Electrons at fillings 1/5, 1/3 and 1/2 of bilayer graphene's N = 2 Landau level, with bare Coulomb repulsion

Spin-polarized electrons on the infinite plane are confined to bilayer graphene's N = 2 Landau level, with ν particles per flux quantum. Lengths are in magnetic lengths ℓ, and energies in e²/ℓ. The pair potential is v(r) = 1/r, with transform v̂(k) = 2π/k. The level's form factor is F = 1 − (1/2)x + (1/16)x², with x = k². We bound ε, the least interaction energy per particle less the uniform mean field, in this projected model.

Bounds are rounded outwards: lower ones and their terms down, and upper ones (the trial states' energies) up. Gaps and percentages come from the printed numbers.

The guiding centres Rⱼ have a structure factor s = ⟨|Σⱼ exp(ik·Rⱼ)|²⟩/N ≥ 0, averaged over angles and without the mean density's peak. Write x = k² and [f] = ∫s f exp(−x/2) dx. A particle has on average aₘ = 2ν − 2(−1)ᵐ + [Lₘ] ≥ 0 partners of relative angular momentum m, with Laguerre's Lₘ(x). The statistics make aₘ = 0 for even m. With U = (1 − (1/2)x + (1/16)x²)²/(2√x), ε = ε₀ + [U]/2, where ε₀ = −½∫U exp(−x/2) dx = −0.37453, rounded down. Since s ≥ 0, any W ≤ U has [W] ≤ [U]. A certificate is a W whose moment the constraints bound from below. Interval arithmetic proves each inequality for all x > 0.

Those are the pair constraints. For three-fermion operators O, ⟨O†O + OO†⟩ ≥ 0 gives matrix conditions on the same unknowns. T2 is for a pair with odd m and a hole with angular momentum j about it, up to some m + j. Its diagonal is aₘ/4 + [ψ] ≥ 1, where ψ = 2(i!/(i + l)!) xˡ Lᵢ⁽ˡ⁾(x)² exp(−x/2), i = min(m, j) and l = |m − j|. T1 is for three particles, up to some total angular momentum, and starts with 3a₁ + a₃ ≥ 16 − 16/(3ν).

ν = 1/5.
W = 0.2054L₀ + 0.1189L₁ + 0.0719L₂ + 0.0221L₃ + 0.0216L₄ + 0.0043L₅ = 0.4442 − 0.4369x + 0.3108x²/2 − 0.1515x³/6 + 0.0431x⁴/24 − 0.0043x⁵/120 ≤ U

x | 0.5 | 1 | 1.5 | 2 | 4 | 5.7 | 10 | 13.8
U | 0.4145 | 0.1582 | 0.0623 | 0.0221 | 0 | 0.0068 | 0.8005 | 4.849
W | 0.2616 | 0.1392 | 0.0621 | 0.0176 | −0.0100 | 0.0068 | 0.7402 | 4.847

So [W] = 0.3072 − 0.8884ν + 0.1189a₁ + 0.0221a₃ + 0.0043a₅, and ε ≥ −0.37453 + 0.06476 = −0.30977.

ν = 1/3.
W = 0.0951L₀ + 0.0492L₁ + 0.0312L₂ + 0.0116L₄ + 0.0009L₅ = 0.188 − 0.1625x + 0.1098x²/2 − 0.0554x³/6 + 0.0161x⁴/24 − 0.0009x⁵/120 ≤ U

x | 0.5 | 1 | 2.4 | 4 | 7.7 | 10 | 15 | 22.3
U | 0.4145 | 0.1582 | 0.0083 | 0 | 0.1319 | 0.8005 | 7.383 | 46.39
W | 0.1194 | 0.0718 | 0.0082 | −0.0105 | 0.1316 | 0.7780 | 7.206 | 46.01

So [W] = 0.1756 − 0.376ν + 0.0492a₁ + 0.0009a₅, and ε ≥ −0.37453 + 0.02513 = −0.34940.

ν = 1/2. Use T2 for m = 1 and j = 4, with ψ = (1/12)x³(4 − x)² exp(−x/2). The optimum with pair constraints alone violates it, with a₁/4 + [ψ] = 0.529.
W = 0.1477L₀ + 0.0993L₁ + 0.0489L₂ + 0.031L₃ + 0.0227L₄ − 0.0018L₆ + 0.0252ψ = 0.3478 − 0.3701x + 0.2511x²/2 − 0.0858x³/6 − 0.0043x⁴/24 + 0.0108x⁵/120 − 0.0018x⁶/720 + 0.0252ψ ≤ U

x | 0.5 | 1 | 2.4 | 5 | 7 | 10 | 18.9
U | 0.4145 | 0.1582 | 0.0083 | 0.0009 | 0.0598 | 0.8005 | 22.14
W | 0.1948 | 0.1003 | 0.0082 | 0.0003 | −0.0118 | 0.1195 | 22.14

So [W] ≥ 0.01713 + 0.0252(a₁/4 + [ψ] − 1) + 0.031(3a₁ + a₃ − 16/3), and ε ≥ −0.37453 + 0.00856 = −0.36597.

Upper bounds come from Hartree–Fock states. Uniform occupation gives νε₀, and each density wave adds its direct energy less its exchange.

State | ν = 1/5 | ν = 1/3 | ν = 1/2
uniform occupation | −0.0749 | −0.1248 | −0.1872
stripes | −0.2470 (period 5.3) | −0.2860 (period 4.6) | −0.3131 (period 4.3)
triangular Wigner crystal | −0.2875 | −0.3131 | −0.3230
triangular crystal of 2-particle bubbles | −0.2091 | −0.2834 | −0.3181
triangular crystal of 3-particle bubbles | −0.1292 | −0.2414 | −0.3058
triangular crystal of 4-particle bubbles | – | −0.1974 | −0.2891

Optimized lower bounds follow, first from the pair constraints up to a given m, and last with one group of them left out.

Constraints | ν = 1/5 | ν = 1/3 | ν = 1/2 | Time
s ≥ 0 alone | −0.3746 | −0.3746 | −0.3746 | –
m ≤ 1 | −0.3696 | −0.3738 | −0.3746 | 0.06 s
m ≤ 3 | −0.3373 | −0.3623 | −0.3746 | 0.1 s
m ≤ 5 | −0.3097 | −0.3493 | −0.3746 | 0.07 s
m ≤ 7 | −0.3076 | −0.3479 | −0.3724 | 0.08 s
m ≤ 11 | −0.3075 | −0.3474 | −0.3723 | 0.1 s
m ≤ 15 | −0.3072 | −0.3469 | −0.3723 | 0.1 s
m ≤ 19 | −0.3070 | −0.3469 | −0.3723 | 0.2 s
pairs and T1 to 15 | −0.3070 | −0.3469 | −0.3597 | 0.2 s
pairs and T2 to 4 | −0.3070 | −0.3469 | −0.3718 | 0.1 s
pairs and T2 to 10 | −0.3064 | −0.3450 | −0.3565 | 0.3 s
pairs and T1 to 15 and T2 to 16 | −0.3045 | −0.3409 | −0.3549 | 1.2 s
m ≤ 19 without the statistics' zeros | −0.3072 | −0.3486 | −0.3724 | –
m ≤ 19 without aₘ ≥ 0 | −0.3709 | −0.3715 | −0.3723 | –

With gaps relative to the best trial state's gain over uniform occupation:
At ν = 1/5, −0.3045 ≤ ε ≤ −0.2875 (8.0%); T1 and T2 close 13% of the gap that pairs leave.
At ν = 1/3, −0.3409 ≤ ε ≤ −0.3131 (15%); T1 and T2 close 18% of the gap that pairs leave.
At ν = 1/2, −0.3549 ≤ ε ≤ −0.3230 (23%); T1 and T2 close 35% of the gap that pairs leave.

The first amplitudes at the relaxations' optima are uncertified, and 0 means under 0.0005.

m | 1 | 3 | 5 | 7
pseudopotential Vₘ | 0.471 | 0.303 | 0.235 | 0.194
ν = 1/5: aₘ with pair constraints | 0 | 0 | 0 | 0.83
with T1 and T2 | 0 | 0 | 0.29 | 1.27
in the best trial state | 0.01 | 0.17 | 0.71 | 1.38
ν = 1/3: aₘ with pair constraints | 0 | 1.19 | 1.85 | 4.10
with T1 and T2 | 0 | 1.64 | 1.89 | 0.98
in the best trial state | 0.28 | 1.40 | 2.08 | 1.52
ν = 1/2: aₘ with pair constraints | 0.17 | 4.70 | 1.36 | 0
with T1 and T2 | 0.72 | 3.18 | 2.02 | 1.30
in the best trial state | 1.18 | 2.57 | 1.99 | 1.50